Classical Heisenberg spins on the stretched triangular lattice, with J₁, J₂, J₄, J₅ and J₆

The infinite stretched triangular lattice consists of the integer points (x, y) with x + y even, with metric R² = x² + 5y². Each site has a classical unit vector S in three dimensions, and H = Σ J Sᵢ·Sⱼ, counting each pair once, with couplings labelled by symmetry class.

class | R² | example | pairs per site
1 | 4 | (0,0) to (2,0) | 1
2 | 6 | (0,0) to (1,1) | 2
4 | 16 | (0,0) to (4,0) | 1
5 | 20 | (0,0) to (0,2) | 1
6 | 24 | (0,0) to (2,2) | 2

Bound the ground-state energy per site, E₀, for (J₁, J₂, J₄, J₅, J₆) = (−6, 4, 5, 7, −3), (3, 1, 2, 1, 1), (−5, 3, 1, −1, 1) and (8, −9, −9, −6, −9).

Decimal bounds are rounded outwards (lower ones down, upper ones up). The field that saturates the spins is rounded up, and gaps come from the printed bounds.

The Luttinger–Tisza method relaxes |S| = 1 on every site to ⟨|S|²⟩ = 1 on average. The energy is then a quadratic form in Fourier modes, so E₀ ≥ min λ(k), where λ is Λ = ½ Σ J e^(ik·r), summed over the separations r. Here k·r = ux + vy.
Λ = J₁ cos 2u + 2J₂ cos u cos v + J₄ cos 4u + J₅ cos 2v + 2J₆ cos 2u cos 2v

Symmetric points of the zone give:
k₁ = (0°, 0°): J₁ + 2J₂ + J₄ + J₅ + 2J₆
k₂ = (90°, 90°): J₄ + 2J₆ − J₁ − J₅
k₃ = (0°, 180°): J₁ − 2J₂ + J₄ + J₅ + 2J₆

For (−6, 4, 5, 7, −3), in terms of each class's mean C = ⟨Sᵢ·Sⱼ⟩, the energy per site is E = −6C₁ + 8C₂ + 5C₄ + 7C₅ − 6C₆ ≥ −32. A squared sum of the spins a, b, c, … of a cluster is never negative, and averaging it over the cluster's symmetry images constrains these means. Brackets give the classes of its pairs. Elaborate squares can do better than simple ones, but are listed only where they match the best bound from λ.
On the triangle a (0,0), b (1,1), c (0,2) [ab, bc in class 2; ac in 5], L₁ = ⟨|a + b + c|²⟩ = 3 + 4C₂ + 2C₅ ≥ 0.
On the 4-site cluster a (−2,0), b (0,0), c (2,0), d (0,2) [ab, bc in 1; ac in 4; bd in 5; ad, cd in 6], ⟨|b + d − a − c|²⟩ = 4 − 4C₁ + 2C₄ + 2C₅ − 4C₆, so L₂ = 2 − 2C₁ + C₄ + C₅ − 2C₆ ≥ 0. So E + 14 = 2L₁ + 3L₂ + 2(1 + C₄) ≥ 0.
In floating point, λ = 8, −2, −8 at the symmetric points. The least found is −12.6026, at k = (43.3°, 102.6°). A grid of N steps along each reciprocal period misses at most B(2π/N)²/8, where B sums bounds on Λ's second derivatives in those phases. With B = 109, the grids N = 8, 64, 8192 (refined only where needed, in interval arithmetic) have the least λ = −12, −12.5871, −12.60256, and so prove E₀ ≥ −20.5, −12.72, −12.6026.
Coplanar spins at azimuth k·r on the site at r, with k = (43.3°, 102.6°), all at polar angle 90° (as whenever none is given), have C = (0.059306, −0.158759, −0.992966, −0.904827, −0.053662) and E ≤ −12.6025. So −12.6026 ≤ E₀ ≤ −12.6025. Relative to the size of the upper bound, the gaps were 154% (bonds), 11% (squares) and 0.00079% (Luttinger–Tisza, all from the grid and rounding). The lower bound used only ⟨|S|²⟩ = 1, so it holds for every mode. The uniform mode has eigenvalue 8, so at magnetization M, E ≥ −12.6026 + 20.6026M², and a field h ≥ 41.21, which adds −hM, saturates the spins.

For (3, 1, 2, 1, 1), E = 3C₁ + 2C₂ + 2C₄ + C₅ + 2C₆ ≥ −10.
On (−2,0), (0,0), (2,0) [ab, bc in 1; ac in 4], L₃ = ⟨|a + b + c|²⟩ = 3 + 4C₁ + 2C₄ ≥ 0.
On the sites of L₂, ⟨|2a + b + 2c + d|²⟩ = 10 + 8C₁ + 8C₄ + 2C₅ + 8C₆, so L₄ = 5 + 4C₁ + 4C₄ + C₅ + 4C₆ ≥ 0.
On a (−2,0), b (0,0), c (2,0), d (−1,1), e (1,1), f (0,2) [ab, bc, de in 1; ad, bd, be, ce, df, ef in 2; ae, cd in a further class 3, with R² = 14; ac in 4; bf in 5; af, cf in 6], ⟨|2a + 2b + 2c + d + e + f|²⟩ = 15 + 18C₁ + 20C₂ + 8C₄ + 4C₅ + 8C₆ + 8C₃ ≥ 0. On a (0,0), b (2,0), c (−1,1), d (1,1), e (3,1), f (0,2), g (2,2) [ab, cd, de, fg in 1; ac, ad, bd, be, cf, df, dg, eg in 2; ae, bc, cg, ef in 3; ce in 4; af, bg in 5; ag, bf in 6], ⟨|a + b − c + d − e + f + g|²⟩ = 7 + 2C₄ + 4C₅ + 4C₆ − 8C₃ ≥ 0. Adding these two cancels C₃ and leaves 22 + 18C₁ + 20C₂ + 10C₄ + 8C₅ + 12C₆ ≥ 0, or L₅ = 11 + 9C₁ + 10C₂ + 5C₄ + 4C₅ + 6C₆ ≥ 0. So E + 7/2 = (1/10)L₃ + (1/5)L₄ + (1/5)L₅ ≥ 0.
Here λ = 10, 0, 6 at the symmetric points. A numerical search suggests the line k = (q, 180°). Along it, with t = cos q, λ = 16t⁴ − 6t² − 2t − 2, which is least at t = 1/2. The least found is −7/2, at k = (60°, 180°).
Coplanar spins with k = (60°, 180°) have C = (−1/2, −1/2, −1/2, 1, −1/2) and E = −7/2. So E₀ = −7/2. The gaps were 186% (bonds) and 0 (squares).

For (−5, 3, 1, −1, 1), E = −5C₁ + 6C₂ + C₄ − C₅ + 2C₆ ≥ −15.
On the sites of L₃, ⟨|2b − a − c|²⟩ = 6 − 8C₁ + 2C₄, so L₆ = 3 − 4C₁ + C₄ ≥ 0.
On (0,0), (2,0), (0,2) [ab in 1; ac in 5; bc in 6], ⟨|b + c − 2a|²⟩ = 6 − 4C₁ − 4C₅ + 2C₆, so L₇ = 3 − 2C₁ − 2C₅ + C₆ ≥ 0.
On (0,0), (1,1), (2,2) [ab, bc in 2; ac in 6], ⟨|a + 2b + c|²⟩ = 6 + 8C₂ + 2C₆, so L₈ = 3 + 4C₂ + C₆ ≥ 0. So E + 9 = L₆ + (1/2)L₇ + (3/2)L₈ ≥ 0.
Here λ = 3, 9, −9 at the symmetric points. The least found is −9, at k₃.
Collinear spins with k = (0°, 180°) have C = (1, −1, 1, 1, 1) and E = −9. So E₀ = −9. The gaps were 67% (bonds) and 0 (squares).

For (8, −9, −9, −6, −9), E = 8C₁ − 18C₂ − 9C₄ − 6C₅ − 18C₆ ≥ −59.
On (0,0), (2,0), (1,1) [ab in 1; ac, bc in 2], ⟨|a + b − 2c|²⟩ = 6 + 2C₁ − 8C₂, so L₉ = 3 + C₁ − 4C₂ ≥ 0.
On the sites of L₇, ⟨|a + 2b − 3c|²⟩ = 14 + 4C₁ − 6C₅ − 12C₆, so L₁₀ = 7 + 2C₁ − 3C₅ − 6C₆ ≥ 0. So E + 43 = (9/2)L₉ + (7/4)L₁₀ + 9(1 − C₄) + (3/4)(1 − C₅) + (15/2)(1 − C₆) ≥ 0.
Here λ = −43, −29, −7 at the symmetric points. The least found is −43, at k₁.
Collinear spins with k = (0°, 0°) have C = (1, 1, 1, 1, 1) and E = −43. So E₀ = −43. The gaps were 37% (bonds) and 0 (squares).